A four-state model of the spin population of N in triplet SiN⁺, bounded by hand

SiN⁺ has a bond of 1.79 Å, with z pointing from Si to N. Take the Coulomb Hamiltonian Ĥ of 8 electrons (12 more are frozen) in 8 orbitals: 5σ² 6σ² 7σ² 2π² of Hartree–Fock (ROHF) in cc-pVTZ, and the 3 virtual combinations closest to the STO-3G space. A is the spin population of N, n↑ − n↓ on that atom for the largest S_z. Atomic orbitals are the valence STO-3G functions, projected on the active orbitals and Löwdin-orthogonalized.

Keep only the ROHF determinant Φ and the normalized parts 7σ 2π → 3π 8σ of ĤΦ, 2π → 3π of AΦ and 6σ² → 3π² of ĤΦ. In that order, rounding defines a finite model. With rows separated by semicolons, the energy above Φ's, in 0.01 Eh, is
H = [0, 9, 0, 8; 9, 96, −20, 0; 0, −20, 39, 0; 8, 0, 0, 96],
and A = 1.8292 + 0.01B, with
B = [0, 0, 40, 0; 0, −83, 1, 0; 40, 1, −83, 0; 0, 0, 0, 0].
Enclose ⟨B⟩ in the lowest eigenvector ψ of H, whose eigenvalue is E₀. Bounds are rounded outwards.

The bounds on s² and 2sΔ, and the second proof's energy U, are rounded up before they are used. Widths and the percentage come from the printed numbers.

Without its first row and column, H has Gershgorin discs that start at 96 − 20 = 76, 39 − 20 = 19 and 96. By interlacing, its second eigenvalue is at least β = 19. The discs of B give −124 ≤ B ≤ 40. A trial vector with mean energy U and variance σ² is within an angle of ψ whose sine s obeys s² ≤ σ²/(σ² + (β − U)²). If B has mean b and variance Δ² in it, splitting ψ along and across it gives b − 2sΔ − s²(b + 124) ≤ ⟨B⟩ ≤ b + 2sΔ + s²(40 − b).

Φ itself has U = b = 0, σ² = 9² + 8² = 145 and Δ² = 40² = 1600. So s² ≤ 145/(145 + 19²) ≈ 0.287, 2sΔ ≤ 42.9, and ⟨B⟩ lies in [−79, 55].

First-order perturbation theory gives (1, −9/96, 0/39, −8/96), and 20 times that rounds to v = (20, −2, 0, −2). Then v·v = 408, Hv = (−34, −12, 40, −32) and Bv = (0, 166, 798, 0), so U = −592/408 ≈ −1.45098, σ² = 3924/408 − U² ≈ 7.5123, b = −332/408 ≈ −0.814 and Δ² = 664360/408 − b² ≈ 1628. So s² ≤ 7.5123/(7.5123 + 20.451²) ≈ 0.0177, 2sΔ ≤ 10.8, and ⟨B⟩ lies in [−14, 11].

Correcting each entry but the first by its residual over H_ii − U gives (20, −2 + 14.9/97.5, −40/40.5, −2 + 34.9/97.5), and 5 times that rounds to v = (100, −9, −5, −8). Then v·v = 10170, Hv = (−145, 136, −15, 32) and Bv = (−200, 742, 4406, 0), so U = −15905/10170 ≈ −1.56391, σ² = 40770/10170 − U² ≈ 1.5630, b = −48708/10170 ≈ −4.789 and Δ² = 20003400/10170 − b² ≈ 1944. So s² ≤ 1.5630/(1.5630 + 20.564²) ≈ 0.00369, 2sΔ ≤ 5.36, and ⟨B⟩ lies in [−11, 1].

A second proof needs no gap. If H + λB − L is positive, its mean in ψ gives λ⟨B⟩ ≥ L − E₀ ≥ L − U, with U = −1.563 from the last v. Each L is just under the lowest eigenvalue of H + λB, found numerically, at the best of 12 round λ of each sign. For λ = 0.02 and L = −1.704 that matrix is [1.704, 9, 0.8, 8; 9, 96.044, −19.98, 0; 0.8, −19.98, 39.044, 0; 8, 0, 0, 97.704]. Eliminating from the last row up, exactly but shown rounded, leaves [1.049, 9, 0.8; 9, 96.044, −19.98; 0.8, −19.98, 39.044], then [1.0326, 9.4094; 9.4094, 85.8196], and finally 1.0326 − 9.4094²/85.8196 ≈ 0.0009. All pivots are positive, so ⟨B⟩ ≥ (−1.704 + 1.563)/0.02 = −7.05.

For λ = −0.02 and L = −1.501 that matrix is [1.501, 9, −0.8, 8; 9, 99.161, −20.02, 0; −0.8, −20.02, 42.161, 0; 8, 0, 0, 97.501]. Eliminating from the last row up, exactly but shown rounded, leaves [0.8446, 9, −0.8; 9, 99.161, −20.02; −0.8, −20.02, 42.161], then [0.8294, 8.6201; 8.6201, 89.6546], and finally 0.8294 − 8.6201²/89.6546 ≈ 0.0006. All pivots are positive, so ⟨B⟩ ≤ (−1.501 + 1.563)/(−0.02) = −3.1.

The second proof's interval is 3.0 times narrower than the first proof's best. Together they put ⟨B⟩ in [−7.05, −3.1], and this model's ⟨A⟩ in [1.7587, 1.7982]. Diagonalization (uncertified) gives E₀ = −1.579, a second eigenvalue of 32.9 against β = 19, and ⟨B⟩ = −5.021, of whose size the width is 79%. With all ³A₂ states of these orbitals, ⟨A⟩ would be 1.822; the bounds cover neither the truncation nor the rounding.